Weighted clusters for the spin-1/2 Heisenberg model on the kagome lattice with bonds across the hexagons, J = (−0.6, 1)

Spins 1/2 sit on the infinite kagome lattice with bonds across the hexagons. Its 2D cell has three sites (A1 to A3), and A2(0,1) is A2 shifted by (0,1) cells. Each cell's nine bonds form two symmetry classes:
class 1, J₁ = −0.6: A1–A2, A1–A2(0,1), A1–A3, A1–A3(−1,1), A2–A3, A2–A3(−1,0) (making a connected net)
class 2, J₂ = 1: A1–A1(1,0), A2–A2(1,−1), A3–A3(0,1) (diameters of the hexagons, making chains)
H = Σ J Sᵢ·Sⱼ counts each bond once, with ħ = 1. Bound the ground-state energy per site, e.

Bounds are rounded outwards (lower ones down, upper ones up). Unless stated otherwise, gaps and percentages come from the printed numbers.

Let c₁, c₂ be the means of ⟨S·S⟩ over each class. Then e = −1.2 c₁ + c₂. Adding angular momenta shows −c₁ ≥ −1/4 on a bond and 2c₂ ≥ −1 on a two-arm star (A1, A1(1,0), A1(−1,0)). Multiplying by 1.2 and 0.5 and summing gives e ≥ −0.8000.

Any state bounds e from above. These repeat a unit along the given cell vectors, perhaps with commuting or disjoint gates on top, so that interval arithmetic can evaluate them on the infinite lattice.
optimized unit | repeated by | e ≤
twelve unentangled spins | (2,0) (0,2) | −0.4 + 10⁻⁶
twelve spins with 36 commuting gates exp(−iθSᶻSᶻ), one a bond, in local axes | (2,0) (0,2) | −0.5020
one 16-site and one 8-site cluster | (2,0) (2,−4) | −0.4782
one 16-site and one 8-site cluster joined by four 4-site and four 2-site gates | (2,0) (2,−4) | −0.5108

For Anderson's cluster bound, spread one cell's total couplings, −3.6 for c₁ and 3 for c₂, over the matching terms in a cluster, to make an operator W. Averaged over its symmetry copies, ⟨W⟩ = 3e in the ground state, so e ≥ λ/3 for its lowest eigenvalue λ. The weights can be tuned, and other terms added with weights that cancel over equivalent places, since neither changes that average. These are six of 48 clusters tried with tuned weights, each the best trade-off of bound and simplicity in its size range, except II, picked as a weaker contrast:
I, a class-1 bond with one of its nine neighbours and two further sites: A1, A2, A3, A3(0,1), A3(0,−1)
II, a square with two of its twelve neighbours: A1, A3, A3(0,1), A1(1,0), A2(1,0), A2(0,1)
III, a square with four of its eleven neighbours: A1, A2, A3(−1,0), A1(−1,0), A2(−1,1), A3(−1,1), A2(1,−1), A3(−1,−1)
IV, a class-1 bond with seven of its nine neighbours and two further sites: A1, A2, A3, A3(−1,0), A3(−1,1), A1(−1,0), A2(−1,1), A1(1,0), A2(1,−1), A2(1,0), A1(1,−1)
V, a square with seven of its eleven neighbours and two further sites: A1, A2, A3(−1,0), A1(−1,0), A1(0,−1), A2(−1,1), A3(−1,1), A3, A2(−1,0), A2(1,−1), A3(−1,−1), A1(1,−1), A1(−1,−1)
VI, a class-2 bond with its ten neighbours and four further sites: A1, A1(1,0), A1(−1,0), A1(2,0), A3, A2(1,0), A2(0,1), A3(0,1), A1(0,1), A1(1,−1), A1(−2,0), A1(3,0), A2, A3(1,0), A2(1,1), A3(−1,1)

The table has certified lower bounds on e, with the number of free weights in brackets. The gap is from a row's best bound to the best trial state's energy, relative to that energy's magnitude, 0.5108.
cluster | sites | bonds by class | equal weights | tuned weights | added pair terms | added four-site terms | gap | seconds
I | 5 | 3+2 | −0.7619 | −0.7482 (1) | none free | none free | 46% | <0.1
II | 6 | 6+3 | −0.8286 | none free | none free | none free | 62% | <0.1
III | 8 | 6+5 | −0.6538 | −0.6187 (5) | −0.6105 (9) | −0.6064 (56) | 19% | 0.2
IV | 11 | 13+5 | −0.6802 | −0.6163 (9) | −0.5983 (21) | not run | 17% | 0.5
V | 13 | 16+7 | −0.6399 | −0.6080 (11) | −0.5899 (33) | not run | 15% | 3
VI | 16 | 18+7 | −0.6971 | −0.5940 (7) | −0.5791 (22) | not run | 13% | 31
On VI, tuned weights close 55% of the gap from −0.6971 and added pair terms 8.0%. The 5 sites of I beat the 6 of II by 0.0804.

Number the sites of VI from 1 to 16. Each row's terms share its weight evenly.
for | terms | equal weight | mean in a ground state of that W | tuned weight
c₁ | 1–5, 1–7, 2–6, 2–8 | −0.8 | 0.100 | −2.47
c₁ | 1–13, 1–16, 2–14, 2–15 | −0.8 | 0.186 | −0.2
c₁ | 5–6, 7–8 | −0.4 | 0.104 | −0.87
c₁ | 5–10, 6–10, 7–9, 8–9 | −0.8 | 0.185 | −0.04
c₁ | 5–13, 6–14, 7–16, 8–15 | −0.8 | 0.183 | −0.02
c₂ | 1–2 | 3/7 | −0.495 | 1.08
c₂ | 1–3, 2–4 | 6/7 | −0.273 | 1.43
c₂ | 3–11, 4–12 | 6/7 | −0.659 | 0.41
c₂ | 5–8, 6–7 | 6/7 | −0.602 | 0.08
Equal weights let c₂ be −0.659 on 3–11 but −0.273 on the equivalent 1–3. Tuning gives these two terms the weights 0.21 and 0.72, and both means become −0.440 in a mixture of the tuned W's lowest states. For total Sᶻ = 0, 1, 2, 3, 4, W's lowest levels are −1.7826, −1.7814, −1.7792, −1.7782, −1.7782, and no other sector goes below the least of them. With these rounded weights, interval Cholesky factorization proves W ≥ −1.7827, so e ≥ −0.5943. The table's −0.5940 comes from a separate certificate, with the weights tuned to seven decimals.

That optimum still tells apart operators that the lattice makes equivalent. Added terms equalize the sets (a), (b) and (c) in turn, each the best of up to four tried, using seven of the 15 further free weights.
set | added terms | mean just before its turn | weight
(a) | S·S on 1–6, 1–8, 2–5, 2–7 | −0.132 | −0.139
(a) | S·S on 3–13, 3–16, 4–14, 4–15 | −0.138 | −0.102
(a) | S·S on 5–7, 6–8 | −0.093 | 0.085
(a) | S·S on 9–15, 9–16, 10–13, 10–14 | 0.037 | 0.021
(a) | S·S on 13–16, 14–15 | 0.248 | 0.135
(b) | S·S on 1–9, 1–10, 2–9, 2–10 | −0.001 | −0.029
(b) | S·S on 5–14, 6–13, 7–15, 8–16 | −0.101 | −0.111
(b) | S·S on 5–16, 6–15, 7–13, 8–14 | 0.066 | 0.14
(c) | S·S on 3–6, 3–8, 4–5, 4–7 | 0.115 | −0.201
(c) | S·S on 11–13, 11–16, 12–14, 12–15 | 0.136 | 0.201
The nine earlier weights are now −1.864, −1.571, −0.361, −0.032, 0.228, 1.108, 1.503, 0.41, −0.021. With this rounding, W ≥ −1.7415, so e ≥ −0.5805, a gain of 0.0138. With unrounded weights, the three steps bring 59%, 34% and 7% of the gain. The table's −0.5791 comes from a separate certificate, with all 22 free weights tuned to seven decimals.

The best lower bound is the table's entry for VI with added pair terms, whose certificate isn't printed. So −0.5791 ≤ e ≤ −0.5108, which is 0.1108 to 0.1791 below the unentangled state's −0.4. Diagonalizing 18 sites with periods (3,−3) (1,1) gives an uncertified −0.4673, which the upper bound rules out for the infinite lattice.
uncertified mean | optimum of cluster VI | best trial state | difference × coefficient in e
c₁ | 0.1203 | 0.0889 | 0.0377
c₂ | −0.4347 | −0.4042 | 0.0305
The last column adds up to 0.0682, which differs from cluster VI's gap of 0.0683 owing to rounding.

Retuning cluster V, without added terms, at other values of J₁ gives these bounds, beside its uncertified means:
J₁ | e ≥ | c₁ | c₂
−1.2 | −0.7535 | 0.13 | −0.45
−1 | −0.7032 | 0.12 | −0.46
−0.8 | −0.6546 | 0.12 | −0.46
−0.4 | −0.5643 | 0.10 | −0.48
−0.2 | −0.5253 | 0.09 | −0.49
0.2 | −0.5264 | −0.10 | −0.49
Used as a trial state at another J₁, the original ground state has energy e + (2c₁)(J₁ + 0.6), which can't be below that row's bound. Since e ≤ −0.5108, J₁ = 0.2 gives c₁ ≥ (−0.5264 + 0.5108)/1.6 ≥ −0.010 and J₁ = −1.2 gives c₁ ≤ (−0.7535 + 0.5108)/(−1.2) ≤ 0.203.